A correlation in the Ising ferromagnet in a field on the hexagonal diamond lattice with two types of bond

The infinite hexagonal diamond lattice has sites A, B, C and D in each cell (x,y,z). With a bare letter meaning cell 0, the bonds of type 1 are the translates of A–B, A–B(−1,0,0), A–B(0,−1,0), C–D, C–D(1,0,0) and C–D(0,1,0); those of type 2 are the translates of A–D(0,0,−1) and B–C. Each site has a spin + or −, and δᵢⱼ is 1 for equal spins and 0 otherwise, while uᵢ is 1 for + and 0 for −. The Boltzmann weight has a factor (3/2)^δᵢⱼ for each bond of type 1, 3^δᵢⱼ for each bond of type 2 and (5/3)^uᵢ for each site. Up to a shift of the energy's zero, that is H = −ΣJσᵢσⱼ − hΣσᵢ with βJ₁ = 0.203, βJ₂ = 0.549 and βh = 0.255. Bound ⟨δᵢⱼ⟩ on sites C and D(1,0,0), averaged over the lattice's symmetries, in any periodic Gibbs state.

Bounds are rounded outwards (lower ones down, upper ones up), and the gaps between them come from the printed numbers.

Averaging over lattice symmetries keeps a state Gibbs. In a Gibbs state any finite set of free sites has Boltzmann probabilities given its boundary (the Dobrushin–Lanford–Ruelle equations), but the boundary's distribution is unknown. So any quantity's average lies between its least and greatest conditional mean, and terms that average to zero by symmetry may be added to it first. The tables give these conditional means, with one boundary state for each distinct row of means, and in each ⟨X⟩ is the wanted average.

Let site 0 = A be free, with the boundary 1 = B, 2 = B(−1,0,0), 3 = B(0,−1,0), 4 = D(0,0,−1). Take X = (δ₀₁ + δ₀₂ + δ₀₃)/3, Y = u₀, V = (u₁ + u₂ + u₃ + u₄)/4 and W = u₄. By symmetry ⟨Y⟩ = ⟨V⟩ and ⟨Y⟩ = ⟨W⟩.
boundary | odds +:− | X | Y | V | W | X + (19/9)(Y − V) + (6/7)(Y − W) | X + (10/11)(Y − V) − (12/25)(Y − W)
++++ | 135:8 | 135/143 | 135/143 | 1 | 1 | 7009/9009 | 0.9201
+++− | 15:8 | 15/23 | 15/23 | 3/4 | 0 | 1.005 | 0.250
++−+ | 15:2 | 32/51 | 15/17 | 3/4 | 1 | 0.806 | 0.804
++−− | 5:6 | 16/33 | 5/11 | 1/2 | 0 | 0.778 | 0.225
+−−+ | 10:3 | 16/39 | 10/13 | 1/2 | 1 | 0.781 | 0.766
+−−− | 10:27 | 64/111 | 10/37 | 1/4 | 0 | 0.851 | 0.465
−−−+ | 40:27 | 27/67 | 40/67 | 1/4 | 1 | 0.790 | 0.912
−−−− | 40:243 | 243/283 | 40/283 | 0 | 0 | 1.278 | 0.919
X + (19/9)(Y − V) + (6/7)(Y − W) is least at ++++, so ⟨X⟩ ≥ 7009/9009. X + (10/11)(Y − V) − (12/25)(Y − W) is greatest at ++++, so ⟨X⟩ ≤ 0.9201.

Let sites 0 = D(0,0,−1) and 1 = A be free, with the boundary 2 = C(0,0,−1), 3 = C(−1,0,−1), 4 = C(0,−1,−1), 5 = B, 6 = B(−1,0,0), 7 = B(0,−1,0). Take X = (δ₀₂ + δ₀₃ + δ₀₄ + δ₁₅ + δ₁₆ + δ₁₇)/6, Y = (u₀ + u₁)/2 and V = (u₂ + u₃ + u₄ + u₅ + u₆ + u₇)/6. By symmetry ⟨Y⟩ = ⟨V⟩.
boundary | odds ++:+−:−+:−− | X | Y | V | X + (11/7)(Y − V) | X + (8/15)(Y − V)
++++++ | 2025:120:120:64 | 0.921 | 0.921 | 1 | 0.797 | 0.8789
+++++− | 675:90:40:48 | 0.755 | 740/853 | 5/6 | 0.809 | 0.773
++++−− | 1350:405:80:216 | 0.64497 | 455/586 | 2/3 | 0.817 | 0.704
+++−−− | 5400:3645:320:1944 | 0.6470 | 0.6528 | 1/2 | 0.887 | 0.728
++−++− | 75:10:10:12 | 64/107 | 85/107 | 2/3 | 0.799 | 0.666
++−+−− | 150:45:20:54 | 416/807 | 365/538 | 1/2 | 4496/5649 | 0.611
++−−−− | 600:405:80:486 | 0.5569 | 0.5363 | 1/3 | 0.876 | 0.665
+−−+−− | 100:30:30:81 | 352/723 | 130/241 | 1/3 | 0.811 | 0.597
+−−−−− | 400:270:120:729 | 0.5887 | 85/217 | 1/6 | 0.942 | 0.709
−−−−−− | 1600:1080:1080:6561 | 0.7403 | 0.2597 | 0 | 1.148 | 0.8788
X + (11/7)(Y − V) is least at ++−+−−, so ⟨X⟩ ≥ 4496/5649. X + (8/15)(Y − V) is greatest at ++++++, so ⟨X⟩ ≤ 0.8789.

Using every such identity gives a linear program for the boundary states' probabilities. Each row below adds one set of free sites, which replaces any that it contains. Gaps are relative to |⟨δᵢⱼ⟩ − 1/2|, the distance from random states, which is 0.303 at the last row's midpoint.
region added | unknowns | ⟨δᵢⱼ⟩ ≥ | ⟨δᵢⱼ⟩ ≤ | gap | time
each single site | 8 | 0.778 | 0.920 | 47% | <0.01 s
B(−1,0,0), A | 24 | 0.791 | 0.844 | 17% | <0.01 s
D(0,0,−1), A | 37 | 0.797 | 0.824 | 8.9% | 0.01 s
B(0,−1,0), A(1,−1,0), A | 157 | 0.797 | 0.810 | 4.3% | 0.05 s
B(−1,0,0), C(−1,0,0), A | 288 | 0.8010 | 0.8076 | 2.2% | 0.1 s
A, B, A(1,0,0), A(0,1,0) | 352 | 0.8011 | 0.8076 | 2.1% | 0.2 s
B(0,−1,0), A(1,−1,0), A, B, A(1,0,0) | 1,440 | 0.8012 | 0.8051 | 1.3% | 10 s
B(0,−1,0), A(1,−1,0), B(1,−1,0), A, B, A(1,0,0) | 782 | 0.8012 | 0.8051 | 1.3% | 2 s

In row 5, the range is [0.3531, 0.8746] from one region and its own symmetries alone, [0.7466, 0.8252] with identities between single sites and [0.8007, 0.8080] with those between pairs. The largest shifts, in total variation, that each neighbour alone can cause in a site's distribution sum to as much as 3×50/253 + 240/481 ≈ 1.09, so Dobrushin's criterion does not apply. With the weight (3/2)^(δᵢⱼ) changed to w^(δᵢⱼ), row 5 gives [0.6288, 0.6394] at w = 8/7, [0.6822, 0.6955] at w = 5/4, [0.9201, 0.9279] at w = 2 and [0.6998, 0.9821] at w = 3.